Young-diagram inequalities for the SU(4) ladder with unequal diagonals

For each n ∈ ℤ, the sites aₙ and bₙ have four states (colours), P swaps two sites, and

H = Σₙ [2 [P(aₙ, aₙ₊₁) + P(bₙ, bₙ₊₁)] + 3 P(aₙ, bₙ) + 4 P(aₙ, bₙ₊₁) + P(bₙ, aₙ₊₁)].

Bound the ground-state energy per cell, e, in exact rationals.

Bounds are rounded outwards (lower ones down, upper ones up), but values after ≈ are rounded to the nearest. The gap and percentages come from the printed bounds.

Averaged over n, let x = ⟨P(aₙ, aₙ₊₁) + P(bₙ, bₙ₊₁)⟩/2, y = ⟨P(aₙ, bₙ)⟩, z = ⟨P(aₙ, bₙ₊₁)⟩ and u = ⟨P(bₙ, aₙ₊₁)⟩, so that e = 4x + 3y + 4z + u. A block here is two groups of sites, with one coupling inside each and one between them. The sum P(A) of all swaps in a group equals Σ(column − row) over the boxes of its Young diagram, which has at most four rows and is written by row lengths. The swaps across are P(A; B) = P(A ∪ B) − P(A) − P(B), and α⊗β → γ gives the diagrams of A, B and A ∪ B. A block's lowest level, averaged over its images under the lattice's symmetries, is a linear inequality on the means, and a linear program combines these.

Single bonds give x ≥ −1, y ≥ −1, z ≥ −1 and u ≥ −1, so e ≥ −4 − 3 − 4 − 1 = −12. Such blocks of three or four gain nothing in x, y, z and u alone.

Blocks of up to five sites:
- 2P(b₁, b₂; a₁) − P(b₁, b₂) is least for [11]⊗[1] → [111], at 2(−3 + 1) − (−1) = −3, tied with [2]⊗[1] → [21], so −x + 2y + 2z ≥ −3.
- P(a₁, b₁, a₂, b₃; b₂) is least for [211]⊗[1] → [2111], at −5 + 2 = −3, so 2x + y + z ≥ −3 (the last optimum had −4).
- P(a₁, b₁, b₃; a₂, b₂) is least for [21]⊗[11] → [2111], at −5 − 0 + 1 = −4, so 3x + 2z + u ≥ −4 (was −6).
Then e = (3/5)(−x + 2y + 2z) + (4/5)(2x + y + z) + (3x + 2z + u) + y ≥ −9/5 − 12/5 − 4 − 1 = −46/5 = −9.2. An optimal point is x = −3/5, y = −1, z = −4/5, u = −3/5.

Blocks of six sites:
- P(a₁, b₁, a₃, b₃; a₂, b₂) is least for [211]⊗[2] → [2211], at −5 + 2 − 1 = −4, tied with [22]⊗[11] → [2211], [22]⊗[2] → [222] and [31]⊗[11] → [3111], so 2x + z + u ≥ −2 (was −13/5).
Then e = (4/5)(−x + 2y + 2z) + (7/5)(2x + y + z) + (2x + z + u) ≥ −12/5 − 21/5 − 2 = −43/5 = −8.6. An optimal point is x = −3/5, y = −4/5, z = −1, u = 1/5.

Bring in the uncoupled p = ⟨P(aₙ, aₙ₊₂) + P(bₙ, bₙ₊₂)⟩/2 and q = ⟨P(aₙ, bₙ₊₂)⟩, which must cancel in the end:
- 4P(a₁, b₁, a₂, b₃; b₂) − P(a₁, b₁, a₂, b₃) is least for [211]⊗[1] → [2111], at 4(−5 + 2) − (−2) = −10, tied with [31]⊗[1] → [311] and [4]⊗[1] → [41], so 7x + 3y + 3z − u − p − q ≥ −10.
- 2P(a₁, a₂, b₂, b₃; b₁, a₃) + 3P(a₁, a₂, b₂, b₃) is least for [1111]⊗[11] → [2211], at 2(−5 + 6 + 1) + 3×(−6) = −14, tied with [1111]⊗[2] → [3111] and [211]⊗[2] → [2211], so 10x + 7y + 6z + 4u + 4p + 3q ≥ −14.
- 3P(a₁, b₁, b₃; b₂) − P(a₁, b₁, b₃) is least for [111]⊗[1] → [1111], at 3(−6 + 3) − (−3) = −6, tied with [21]⊗[1] → [211] and [3]⊗[1] → [31], so 6x − y + 3z − p − q ≥ −6.
- 2P(a₁, a₃; a₂) − P(a₁, a₃) is least for [11]⊗[1] → [111], at 2(−3 + 1) − (−1) = −3, tied with [2]⊗[1] → [21], so 4x − p ≥ −3.
Then e = (199/226)(−x + 2y + 2z) + (49/226)(7x + 3y + 3z − u − p − q) + (21/226)(10x + 7y + 6z + 4u + 4p + 3q) + (7/113)(6x − y + 3z − p − q) + (191/226)(2x + z + u) + (21/226)(4x − p) ≥ −597/226 − 245/113 − 147/113 − 42/113 − 191/113 − 63/226 = −955/113 ≈ −8.4513. An optimal point is x = −63/113, y = −96/113, z = −105/113, u = 5/113, p = 87/113, q = −6/113.

All two-group blocks of up to six among seven consecutive sites (ordered a₁, b₁, a₂, …), with 9 unknowns, stay at −955/113. The uncoupled p and q were picked with hindsight, by trying subsets of the means in this program's certificate.

From above, take products of antisymmetrized blocks. A swap is −1 inside one, and between blocks its mean is the chance of equal colours. Periods of 1, 2, 3 and 4 cells were searched.
- Single sites, repeated every two cells: give colour 1 to a₁, colour 2 to b₁, colour 3 to a₂ and colour 4 to b₂. Then x = 0, y = 0, z = 0 and u = 0, so e ≤ 0.
- Pairs, repeated every two cells: antisymmetrize a₁b₂ in colours {1, 2} and a₂b₃ in colours {3, 4}. Then x = 0, y = 0, z = −1 and u = 1/2, so e ≤ −7/2 = −3.5.
- Up to four sites, repeated every two cells: antisymmetrize a₁b₁a₂b₂ in a singlet. Then x = (−2×1 + 2×1/4)/4 = −3/8, y = −1, z = (−1 + 1/4)/2 = −3/8 and u = (−1 + 1/4)/2 = −3/8, so e ≤ −51/8 = −6.375.

Numerically, weighted clusters of 8 sites certify e ≥ −7.959 (4 s), and a matrix-product state of bond dimension 32 certifies e ≤ −7.086 (9 s). The gap between the rational bounds −955/113 and −51/8 is 2.08, about 21% of the best upper bound's depth below the infinite-temperature energy of 3.

The matrix-product state has x = −0.366, y = −0.928, z = −0.672, u = −0.149, p = 0.375 and q = 0.382 (uncertified).

With coupling J on the u bonds, e = 4x + 3y + 4z + Ju. Keep to coupled pairs. Other blocks then matter too:
- 2P(b₁, a₂; a₁) − P(b₁, a₂) is least for [11]⊗[1] → [111], at 2(−3 + 1) − (−1) = −3, tied with [2]⊗[1] → [21], so 2x + 2y − u ≥ −3.
- 2P(a₁, a₂; b₁) − P(a₁, a₂) is least for [11]⊗[1] → [111], at 2(−3 + 1) − (−1) = −3, tied with [2]⊗[1] → [21], so −x + 2y + 2u ≥ −3.

J | optimal x, y, z, u | e ≥
0 to 3/2 | −3/5, −4/5, −1, 1/5 | −44/5 + (1/5)J
3/2 to 12/5 | −5/9, −1, −7/9, −1/9 | −25/3 − (1/9)J
12/5 to 9/2 | −1/3, −1, −2/3, −2/3 | −7 − (2/3)J
9/2 to 16 | 0, −1/2, −1, −1 | −11/2 − J